Intermediate Hamiltonians for the Morse potential

In the continuum in three dimensions, H = −∇² + V(r) (ħ = 1, mass ½), with V(r) = 80(5e^(−2r) − 2e^(−r)). Bound the lowest level E with ℓ = 2 and with ℓ = 3, by splitting off a solvable Coulomb Hamiltonian H₀ and projecting the rest on N functions. Errors, in brackets, are relative to the binding energy.

Bounds are rounded outwards (lower ones down, upper ones up), and the Sturmians' κ and Z in the safe direction. Errors come from the printed numbers.

Write H = H₀ + W with W > 0. By Cauchy–Schwarz, W ≥ Σ|i⟩(B⁻¹)ᵢⱼ⟨j| for any N functions, where Bᵢⱼ = ⟨i|1/W|j⟩. Bazley takes H₀'s lowest eigenstates, so the levels are bounded below by those of an N×N matrix, but capped at the first level of H₀ that is left out. Ritz's upper bound uses ⟨i|W|j⟩ in place of B⁻¹. Integrals and eigenvalues are enclosed in interval arithmetic, and errors are measured from the middle of a validated node count's interval. The tables give that matrix's lowest eigenvalue, the cap, and the resulting bounds.

For ℓ = 2, −10.26549 < E < −10.26548, and the next level is between −4.744 and −4.743. The base potential −31/r leaves W = 31/r − 160e^(−r) + 400e^(−2r). H₀'s levels begin −961/36, −961/64 and −9.61, and its first two reduced radial functions are r³e^(−31r/6) and (1 − 31r/24)r³e^(−31r/8). In the first, ⟨1/W⟩ ≈ 0.0218443, whose inverse 45.7785 replaces ⟨W⟩ ≈ 85.5039. For N = 2, with normalized functions, B ≈ [[0.0218443, −0.0332931], [−0.0332931, 0.249580]] and B⁻¹ ≈ [[57.4610, 7.66509], [7.66509, 5.02923]].
N | matrix's lowest | cap | lower | Ritz | lower, next level
1 | 19.08 | −961/64 | −15.1 (47%) | 58.9 (674%) | −15.1 (218%)
2 | −11.38 | −9.61 | −11.4 (11%) | −3.8 (63%) | −9.61 (103%)
3 | −10.947 | −961/144 | −10.95 (6.7%) | −9.81 (4.4%) | −6.68 (41%)
4 | −10.623 | −961/196 | −10.63 (3.6%) | −10.12 (1.4%) | −5.48 (16%)
6 | −10.418 | −961/324 | −10.42 (1.5%) | −10.216 (0.48%) | −5.38 (13%)
The cap sets the lower bound on E at N = 1.

The deeper base −50/r, tuned for N = 6, has the levels −625/9, −625/16 and −25. In its lowest state, ⟨1/W⟩ ≈ 0.00576959, whose inverse 173.323 replaces ⟨W⟩ ≈ 213.419. For N = 2, with normalized functions, B ≈ [[0.00576959, −0.00288558], [−0.00288558, 0.0186551]] and B⁻¹ ≈ [[187.855, 29.0575], [29.0575, 58.0993]].
N | matrix's lowest | cap | lower | Ritz | lower, next level
1 | 103.9 | −625/16 | −39.1 (281%) | 144 (1500%) | −39.1 (724%)
2 | 11.16 | −25 | −25.0 (144%) | 27.3 (366%) | −25.0 (427%)
3 | −8.85 | −625/36 | −17.4 (70%) | −5.5 (46%) | −17.4 (267%)
4 | −10.25984 | −625/49 | −12.8 (25%) | −10.218 (0.46%) | −12.76 (169%)
6 | −10.26937 | −625/81 | −10.2694 (0.038%) | −10.2558 (0.094%) | −7.72 (63%)
The cap sets the lower bound on E at N = 1, 2, 3 and 4.

Bound Coulomb states are not complete, but the Sturmians Sₙ, which are r³ e^(−κr) times Laguerre polynomials orthonormal in the weight 1/r, are. With a base −Z/r, they make H₀ + κ² diagonal, with entries 2κ(n + 3) − Z for n = 0, 1, …. Projecting W on Sₙ/r then proves E ≥ −κ² if that diagonal plus B⁻¹ is positive, and no omitted entry is negative. Any Z ≥ 29 keeps W positive, and Z is taken about as large as the omitted entries allow. The Ritz column uses its own κ, at which −κ² is its result. For N = 1, κ = 3.88 and Z = 31 give the entries −7.72 and 0.04, and B⁻¹ ≈ 28.1957 lifts the first to 20. For N = 2, κ = 3.248 and Z = 32.4 give the entries −12.912, −6.416 and 0.08. Then B ≈ [[0.046121457, −0.040375533], [−0.040375533, 0.10344557]], and the sum [[20.0233, 12.8549], [12.8549, 8.26826]] has determinant 0.31.
N | κ | Z | lower | Sturmian Ritz | time
1 | 3.88 | 31 | −15.1 (47%) | −4.6 (55%) | 0.2 s
2 | 3.248 | 32.4 | −10.55 (2.8%) | −8.6 (16%) | 0.5 s
3 | 3.218 | 38.6 | −10.356 (0.88%) | −10.02 (2.4%) | 0.7 s
4 | 3.208 | 44 | −10.292 (0.26%) | −10.04 (2.2%) | 0.8 s
6 | 3.20439 | 57 | −10.2682 (0.026%) | −10.246 (0.19%) | 1.4 s
From below, six Sturmians beat the best result with six bound states.

For ℓ = 3, −8.49746 < E < −8.49745, and the next level is between −3.450 and −3.449. With the base −31/r, H₀'s levels begin −961/64, −9.61 and −961/144, and its first two reduced radial functions are r⁴e^(−31r/8) and (1 − 31r/40)r⁴e^(−31r/10). In the first, ⟨1/W⟩ ≈ 0.134545, whose inverse 7.43246 replaces ⟨W⟩ ≈ 27.0254. For N = 2, with normalized functions, B ≈ [[0.1345450, −0.1604477], [−0.1604477, 0.4699288]] and B⁻¹ ≈ [[12.5371, 4.28053], [4.28053, 3.58948]].
N | matrix's lowest | cap | lower | Ritz | lower, next level
1 | −7.583 | −9.61 | −9.61 (13%) | 12.1 (242%) | −9.61 (179%)
2 | −8.882 | −961/144 | −8.89 (4.6%) | −8.16 (4.0%) | −6.68 (94%)
3 | −8.796 | −961/196 | −8.80 (3.6%) | −8.17 (3.9%) | −4.91 (42%)
4 | −8.789 | −961/256 | −8.79 (3.4%) | −8.19 (3.6%) | −3.79 (9.9%)
6 | −8.787 | −2.4025 | −8.79 (3.4%) | −8.23 (3.1%) | −3.78 (9.6%)
The cap sets the lower bound on E at N = 1.

The deeper base −58/r, tuned for N = 6, has the levels −841/16, −33.64 and −841/36. In its lowest state, ⟨1/W⟩ ≈ 0.00896652, whose inverse 111.526 replaces ⟨W⟩ ≈ 142.365. For N = 2, with normalized functions, B ≈ [[0.00896652, −0.00491369], [−0.00491369, 0.0256452]] and B⁻¹ ≈ [[124.610, 23.8756], [23.8756, 43.5683]].
N | matrix's lowest | cap | lower | Ritz | lower, next level
1 | 58.96 | −33.64 | −33.7 (297%) | 89.9 (1160%) | −33.7 (877%)
2 | 1.81 | −841/36 | −23.4 (175%) | 11.3 (233%) | −23.4 (578%)
3 | −8.068 | −841/49 | −17.17 (102%) | −7.05 (17%) | −17.2 (399%)
4 | −8.4787 | −841/64 | −13.15 (55%) | −8.38 (1.4%) | −13.15 (281%)
6 | −8.49887 | −8.41 | −8.4989 (0.017%) | −8.484 (0.16%) | −8.41 (144%)
The cap sets the lower bound on E at N = 1, 2, 3 and 4.

With Sturmians, the entries are 2κ(n + 4) − Z. For N = 1, κ = 3.1 and Z = 31 give the entries −6.2 and 0, and B⁻¹ ≈ 8.48718 lifts the first to 2.3. For N = 2, κ = 2.946 and Z = 35.3 give the entries −11.732, −5.84 and 0.052. Then B ≈ [[0.0703482, −0.0368998], [−0.0368998, 0.0791107]], and the sum [[7.08730, 8.77793], [8.77793, 10.8948]] has determinant 0.16.
N | κ | Z | lower | Sturmian Ritz | time
1 | 3.1 | 31 | −9.61 (13%) | −5.85 (31%) | 0.2 s
2 | 2.946 | 35.3 | −8.68 (2.1%) | −8.10 (4.7%) | 0.4 s
3 | 2.9216 | 40.8 | −8.536 (0.45%) | −8.11 (4.6%) | 0.6 s
4 | 2.9176 | 46 | −8.513 (0.18%) | −8.415 (0.97%) | 0.8 s
6 | 2.9153 | 58 | −8.4990 (0.018%) | −8.472 (0.30%) | 1.2 s
From below, these Sturmians don't beat the best result with six bound states.